Replacing the long-range repulsion in a C₁₂H₁₂ hydrocarbon with one hexagon by a short-range lower bound

The molecule is C₁₂H₁₂, with the SMILES C=CC1=CC(=C)C=C(C=C)C1=C. Its 12 carbons, numbered in that order, have one π orbital each, and the 12 bonds are 1–2–3–4–5–6, 7–8–9–10, 11–12, 3–11, 5–7 and 8–11. The Hamiltonian is H = −Σ tᵢⱼhᵢⱼ + U Σ nᵢ↑nᵢ↓ + Σ Vᵢⱼ(nᵢ − 1)(nⱼ − 1), where hᵢⱼ = Σσ (c†ᵢσ cⱼσ + h.c.) hops along a bond. The hopping tᵢⱼ is 2.2 eV on 2–3, 3–11, 4–5, 5–7, 8–9 and 8–11, and 2.6 eV on the other bonds, with U = 11.26 eV. The geometry is idealized as flat, with bonds of 1.4 Å, regular rings, radial bonds from the rings and 120° angles in the chains; 1–2–3–11 and 11–8–9–10 are trans. The last sum has each pair of atoms once. At r Å apart, Vᵢⱼ is Ohno's form U/√(1 + (Ur/14.4)²) rounded to 0.01 eV, which at the shortest distances gives 7.59 eV at 1.40 Å, 5.25 eV at 2.425 Å and 4.68 eV at 2.80 Å.

E₀ is the lowest energy of this finite Pariser–Parr–Pople model with 12 π electrons. How much of the repulsion can a short-range model keep, while staying below it as an operator?

Bounds are rounded outwards (lower ones down, upper ones up), and the uniform repulsion W is rounded down. Errors come from the printed numbers.

Up to one-body terms the repulsion is ½Σᵢⱼ Vᵢⱼnᵢnⱼ, with Vᵢᵢ = U. Some of its rows are:
atom 1: 11.26, 7.59, 5.25, 4.68, 3.28, 2.77, 2.77, 2.87, 2.31, 1.95, 3.67, 3.28
atom 2: 7.59, 11.26, 7.59, 5.25, 3.67, 2.87, 3.28, 3.67, 2.87, 2.31, 5.25, 4.68
atom 3: 5.25, 7.59, 11.26, 7.59, 5.25, 3.67, 4.68, 5.25, 3.67, 2.87, 7.59, 5.25
atom 4: 4.68, 5.25, 7.59, 11.26, 7.59, 5.25, 5.25, 4.68, 3.28, 2.77, 5.25, 3.67
atom 5: 3.28, 3.67, 5.25, 7.59, 11.26, 7.59, 7.59, 5.25, 3.67, 3.28, 4.68, 3.28
atom 6: 2.77, 2.87, 3.67, 5.25, 7.59, 11.26, 5.25, 3.67, 2.87, 2.77, 3.28, 2.51

Put xᵢ = nᵢ − 1, so that Σxᵢ = 0; all eigenvalues below are on such neutral vectors. If V − W is positive semidefinite on them, dropping ½x·(V − W)x can only lower the energy. This is Onsager's argument, and it leaves the repulsion W and a one-body potential. The simpler model's ground state, tried in the full H, also gives an upper bound. A uniform on-site W can be as large as V's least eigenvalue, 1.604 eV, whose charge pattern is (0.08, −0.19, 0.44, −0.30, 0.31, −0.06, −0.30, 0.44, −0.19, 0.08, −0.47, 0.17). With W = 1.6 eV, the dropped term's mean in H's numerical ground state is spread over V's eigenvectors as follows.

eigenvalue v | ⟨x²⟩ along it | ½(v − 1.6)⟨x²⟩
1.604 | 0.7222 | 0.001
2.203 | 0.6859 | 0.207
2.335 | 0.5240 | 0.193
3.217 | 0.6234 | 0.504
4.019 | 0.5756 | 0.696
4.260 | 0.5101 | 0.678
6.179 | 0.1803 | 0.413
6.912 | 0.2424 | 0.644
10.085 | 0.1075 | 0.456
14.845 | 0.1168 | 0.774
17.318 | 0.0349 | 0.274

A small semidefinite program then chooses, for each of three ranges, a W that is positive semidefinite on neutral vectors and makes that mean nearly least, and V − W ⪰ 0 is checked exactly after rounding. The table has one entry of each symmetry class where some W isn't 0.

atom or pair | V | W on-site | W up to one bond | W up to two bonds
1 | 11.26 | 5.53 | 7.20 | 6.32
2 | 11.26 | 0.15 | 5.43 | 5.13
3 | 11.26 | 1.69 | 3.30 | 5.17
4 | 11.26 | 2.19 | 4.08 | 5.37
5 | 11.26 | 0.15 | 4.82 | 6.25
6 | 11.26 | 5.01 | 4.65 | 8.04
11 | 11.26 | 0.15 | 3.01 | 4.41
12 | 11.26 | 5.61 | 4.39 | 4.79
1–2 | 7.59 | 0 | 2.89 | 2.41
2–3 | 7.59 | 0 | 1.20 | 2.18
3–4 | 7.59 | 0 | 0.75 | 1.73
3–11 | 7.59 | 0 | 1.01 | 1.89
4–5 | 7.59 | 0 | 1.51 | 2.53
5–6 | 7.59 | 0 | 1.66 | 3.86
11–12 | 7.59 | 0 | 0.62 | 1.37
1–3 | 5.25 | 0 | 0 | 0.55
2–4 | 5.25 | 0 | 0 | 0.19
2–11 | 5.25 | 0 | 0 | 0.25
3–5 | 5.25 | 0 | 0 | 0.23
3–8 | 5.25 | 0 | 0 | 0.30
3–12 | 5.25 | 0 | 0 | 0.65
4–6 | 5.25 | 0 | 0 | 1.48
4–7 | 5.25 | 0 | 0 | 0.60
4–11 | 5.25 | 0 | 0 | 0.27

Each interacting model's energy is certified by Barta's inequality in Lieb's cone of spin-reflection-positive states, in about 11 s. The best determinant found, which breaks spin symmetry with |n↑ − n↓| up to 0.49, gives −24.429 eV, which is 1.907 eV above the last row's upper bound. Errors are measured from that bound, as shares of this correlation energy.

W | largest eigenvalue of V − W | dropped term's mean in H's state | Σ⟨nᵢ↑nᵢ↓⟩ in the simpler model | E₀ ≥ | E₀ ≤ | lower bound's error
none (Hartree) | 17.32 | 8.298 | 3.00 | −36.577 | −24.032 | 537%
uniform on-site | 15.72 | 4.840 | 2.65 | −32.054 | −25.188 | 300%
on-site | 15.15 | 3.232 | 2.41 | −30.128 | −25.603 | 199%
up to one bond | 9.28 | 1.465 | 2.31 | −27.974 | −26.114 | 86%
up to two bonds | 8.24 | 0.896 | 2.24 | −27.296 | −26.263 | 50%
all of V | 0.00 | 0.000 | 2.16 | −26.337 | −26.336 | –

Cutting V off in the fluctuations x, while keeping the one-body potential, isn't safe. Taking U alone or U and the bonds' Vᵢⱼ as W leaves least eigenvalues of −9.66 and −10.99 eV in V − W, and gives energies of about −15.260 and −34.981 eV, the first of which is above E₀.